How a potential on C1 polarizes the rest of fumaronitrile

Fumaronitrile, C₄H₂N₂, is the planar all-trans zigzag CH(CN)–CH(CN), numbered 1 to 2 in that order, with C3–N4 on C1 and C5–N6 on C2. Its chain bonds lie in the yz plane at ±30° to +y, with the even atoms towards +z, and all its angles are 120° (180° at a triple bond), with the zigzag continued by the CN on C1 and the CN on C2. Its bonds, and their symmetric copies, are C1–C2 = 1.35, C1–C3 = 1.43, C3–N4 = 1.16 and C–H = 1.09 Å. Ĥ is the Coulomb Hamiltonian of 6 π electrons (34 more are frozen) in 6 orbitals: π₁² π₂² π₃² of Hartree–Fock (RHF) in cc-pVDZ, and the 3 virtual π combinations closest to the STO-3G space. Its rounded integrals define a finite-basis problem, not the continuum one. Energies are in Eh, with totals counted from E(RHF) = −261.513 Eh. The Fock levels are π₁ −0.565 (20% each on C1 and C2), π₂ −0.516 (25% each on C3 and C5), π₃ −0.410 (27% each on C1 and C2), π₄ 0.104 (30% each on C1 and C2), π₅ 0.324 (27% each on C3 and C5) and π₆ 0.399 (20% each on C3 and C5). Percentages are uncertified weights of orbitals on atoms and, below, of vectors in excitations i → a of the RHF determinant (only the largest are listed).

ψ is the lowest of 92 ¹Ag states (in C₂h), with energy E₀. Let O_b be the number of π electrons on atom b, in Löwdin-orthogonalized projections of the valence STO-3G functions. Adding −εO_a to Ĥ, where a is C1, changes ⟨O_b⟩ by εR_b to first order. Bound R_b, first when b is C3. Bounds are rounded outwards. Widths are taken from the printed bounds; other table entries, intermediate steps and diagnostics use unrounded values.

As an exception, the self-response's ratio to the uncoupled one comes from the printed numbers. Its range is rounded outwards.

R_b = 2⟨f|K⁻¹|g⟩, where K = Ĥ − E₀, and f and g are the parts of O_aψ and O_bψ orthogonal to ψ. An untimed diagonalization, then verified, supplies ψ and the gap in K ⪰ Δ for each symmetry in which f has a part:
symmetry | states | lowest state | Δ | f consists of | ‖f‖ | ‖g‖ | ⟨f, g⟩
¹Ag | 91 | 34% π₂ → π₄ | 0.352 | 31% π₃ → π₅ and 26% π₁ → π₅ | 0.1792 | 0.4182 | −0.0229
¹Bu | 83 | 46% π₃ → π₄ | 0.367 | 30% π₃ → π₄ and 24% π₁ → π₄ | 0.5443 | 0.4196 | −0.0266

For any x and y, with residuals r = f − Kx and s = g − Ky, J = ⟨f, y⟩ + ⟨x, s⟩ is off by ⟨r|K⁻¹|s⟩. As ‖2K⁻¹ − 1/Δ‖ ≤ 1/Δ, R_b lies in 2J + (⟨r, s⟩ ± ‖r‖‖s‖)/Δ, summed over symmetries (Barnsley–Robinson). With x = y = 0 this is (−0.02289 ± 0.1792×0.4182)/0.352 + (−0.02660 ± 0.5443×0.4196)/0.367 ≈ [−0.98, 0.70]. Taking x = f/ω, with f's mean excitation energy ω = 0.607 and 0.532, and y likewise, gives −0.1228 + (0.0002600 ± 0.02459×0.04665)/0.352 + (−0.004837 ± 0.1376×0.05166)/0.367 ≈ [−0.158, −0.112]. Later rows make J stationary in larger spaces: the span of O_cψ over all atoms c, or excitations of the determinant. Widths are relative to the uncertified R_b = −0.141.
x and y | dimension | ms | 2J | centre shift | ± | R_b | relative width | R_a
x = y = 0 | 0 | 1 | 0 | −0.138 | 0.835 | [−0.98, 0.70] | 1190% | [0.00, 1.80]
x ∝ f, y ∝ g | 2 | 1 | −0.1228 | −0.0124 | 0.0226 | [−0.158, −0.112] | 33% | [1.21, 1.33]
span of all O_cψ | 5 | 2 | −0.1418 | 0.0002 | 0.0071 | [−0.149, −0.134] | 11% | [1.283, 1.307]
singles | 9 | 2 | −0.144 | 0.001 | 0.288 | [−0.44, 0.15] | 418% | [1.08, 1.80]
up to doubles | 54 | 2 | −0.141 | 0.0002 | 0.255 | [−0.40, 0.12] | 369% | [1.11, 1.76]
up to triples | 119 | 2 | −0.1416 | 0.0023 | 0.0138 | [−0.154, −0.125] | 21% | [1.288, 1.322]
up to quadruples | 164 | 2 | −0.1411 | 0.0011 | 0.0088 | [−0.149, −0.131] | 13% | [1.289, 1.314]
up to quintuples | 173 | 2 | −0.140858 | 0.0000066 | 0.0000066 | [−0.140859, −0.140844] | 0.011% | [1.293593, 1.293598]

2J is no bound off the diagonal: it is too high in the row 'x ∝ f, y ∝ g' and too low in 'singles'. Pooling the symmetries, with one gap and total norms, would make the doubles' interval 1.2 times as wide. The 5 vectors made from the correlated ψ give an interval 35 times narrower than the 54 excitations of the determinant.

For all atoms, beside the uncertified sum over uncoupled RHF orbitals:
b | bonds from C1 | ⟨f, g⟩ | uncoupled | x ∝ f, y ∝ g | span of all O_cψ | up to quintuples | first of all the trial spaces to fix the sign
C1 | 0 | 0.3283 | 1.508 | [1.21, 1.33] | [1.283, 1.307] | [1.293593, 1.293598] | x ∝ f, y ∝ g
C2 | 1 | −0.2641 | −1.308 | [−1.12, −1.00] | [−1.092, −1.067] | [−1.078066, −1.078061] | x ∝ f, y ∝ g
C3 | 1 | −0.0495 | −0.054 | [−0.158, −0.112] | [−0.149, −0.134] | [−0.140859, −0.140844] | x ∝ f, y ∝ g
N4 | 2 | 0.0045 | 0.043 | [0.026, 0.100] | [0.069, 0.087] | [0.076757, 0.076775] | x ∝ f, y ∝ g
C5 | 2 | 0.0037 | 0.012 | [0.013, 0.060] | [0.036, 0.052] | [0.043935, 0.043949] | x ∝ f, y ∝ g
N6 | 3 | −0.0229 | −0.200 | [−0.217, −0.143] | [−0.206, −0.187] | [−0.195398, −0.195380] | x ∝ f, y ∝ g

The signs provably alternate with the number of bonds. By the best bounds on R_a, the self-response is 0.85 to 0.86 times the uncoupled one.